Vibrational levels v = 0 to 9 of ⁸⁹Y²H

The ¹Σ⁺ state of ⁸⁹Y²H, not rotating, is modelled in cm⁻¹ on the whole line by

H = −10.36 d²/dx² + V, V = 27940y² + 200y³ + 1200y⁴ + 1200y⁵ + 600y⁶, y = 1 − e⁻ˣ < 1.

Here x = 1.1(r − 1.933) for a bond length r in Å, and the reduced mass 1.9695 u gives the kinetic coefficient K = 10.36. V was fitted to CCSD(T)/def2-TZVPP energies from 1.48 to 2.81 Å (rms error 2 cm⁻¹ about its unrounded minimum) and made to keep a single well outside that range; the rounded numbers define H.

Enclose the eigenvalues E₀ < … < E₉. Could a single Morse curve have these 10 levels? All claims are about this model, not about experiment.

Bounds, including derived ones and any figure marked "at least", are rounded outwards (lower ones down, upper ones up). Unless stated otherwise, widths and differences come from the printed numbers.

A lower bound on E₉ from a trial function needs one on E₁₀ first. The Morse curve M = 28400(y + 0.002)² − 63 lies under V, since V − M ≈ 62.89 − 113.6y − 460y² + 200y³ + 1200y⁴ + 1200y⁵ + 600y⁶ is never negative for y ≤ 1 (Sturm's theorem). Its levels, 1087.018(v + ½) − 10.36(v + ½)² − 63, are lower bounds by the min–max principle: E₀ ≥ 477.9, E₁ ≥ 1544.2, E₂ ≥ 2589.7, E₃ ≥ 3614.6, E₄ ≥ 4618.7, E₅ ≥ 5602.2, E₆ ≥ 6564.9, E₇ ≥ 7506.8, E₈ ≥ 8428.1, E₉ ≥ 9328.6 and E₁₀ ≥ 10208.4.

As trial functions take φ_v = exp(−(52 − v)x − 52.4e⁻ˣ) L_v^(104 − 2v)(104.8e⁻ˣ), with L a Laguerre polynomial. They are the eigenfunctions of a Morse curve close to 28446(y + 0.00191)², and their mean energies ε and variances σ² are rational. Kato's inequalities, ε − σ²/(β − ε) ≤ E_v ≤ ε + σ²/(ε − α) for E_(v−1) ≤ α < ε < β ≤ E_(v+1), pass each level's best bound so far to its neighbour. Going down, the first step is 9375.319 − 1099.6/(10208.4 − 9375.319) for E₉. Going up from E₀ ≤ 535.89, the first step is 1592.828 + 367.9/1056.938 for E₁.

v | ε | σ² | lower | upper
0 | 535.889 | 132.0 | 535.76 | 535.89
1 | 1592.828 | 367.9 | 1592.47 | 1593.18
2 | 2630.784 | 573.2 | 2630.22 | 2631.34
3 | 3649.897 | 699.2 | 3649.19 | 3650.59
4 | 4650.294 | 727.4 | 4649.55 | 4651.03
5 | 5632.093 | 672.7 | 5631.39 | 5632.78
6 | 6595.401 | 583.7 | 6594.78 | 6596.01
7 | 7540.317 | 543.4 | 7539.72 | 7540.90
8 | 8466.929 | 666.9 | 8466.19 | 8467.65
9 | 9375.319 | 1099.6 | 9373.99 | 9376.54

Lehmann's method uses all functions at once: if (H − λ)(H − 10208.4) is negative on a j-dimensional space, at least j levels lie between λ and 10208.4, and as at most 10 lie below that, E_(10−j) > λ. Take exp(−(43 + k)x − 52.4e⁻ˣ) for k = 0, …, N − 1, which span φ₀ to φ₉ at N = 10. With Ritz values from above, the widths for some of the levels, in parts per million of the fundamental (1057 cm⁻¹), are as follows. The first row is the table above, and the others are taken before rounding. Only the first row's time includes optimizing the exponents.

functions | E₀ | E₁ | E₄ | E₇ | E₈ | E₉ | time
one each | 120 | 670 | 1400 | 1100 | 1400 | 2400 | 900 ms
N = 10 | <0.001 | <0.001 | 0.021 | 100 | 250 | 930 | 9 ms
N = 14 | <0.001 | <0.001 | <0.001 | 0.029 | 0.27 | 130 | 10 ms
N = 18 | <0.001 | <0.001 | <0.001 | <0.001 | 0.0011 | 0.0052 | 20 ms

For v = 4, 5 and 6, ε is provably below E_v (by up to 0.042), so the mean alone would have been a false upper bound. The best of these enclosures for ⁸⁹Y²H, rounded outwards, are:

v | E_v | E_v − 2E_(v−1) + E_(v−2)
0 | [535.7752, 535.7753] | –
1 | [1592.7110, 1592.7111] | –
2 | [2630.6953, 2630.6954] | [−18.9517, −18.9513]
3 | [3649.8538, 3649.8539] | [−18.8260, −18.8256]
4 | [4650.2994, 4650.2995] | [−18.7131, −18.7127]
5 | [5632.1326, 5632.1327] | [−18.6126, −18.6122]
6 | [6595.4425, 6595.4426] | [−18.5235, −18.5231]
7 | [7540.3074, 7540.3075] | [−18.4452, −18.4448]
8 | [8466.7951, 8466.7952] | [−18.3774, −18.3770]
9 | [9374.9638, 9374.9639] | [−18.3192, −18.3188]

A Morse spectrum has equal second differences, so these levels are not one. Extrapolating it from the lowest three gives 36E₂ − 63E₁ + 28E₀ for v = 9. That lies in [9365.937, 9365.950], and is too low by at least 9.0 cm⁻¹.

Gaps and ratios use the printed bounds unless stated. Intermediate decimals and uncertified values are each rounded from full precision.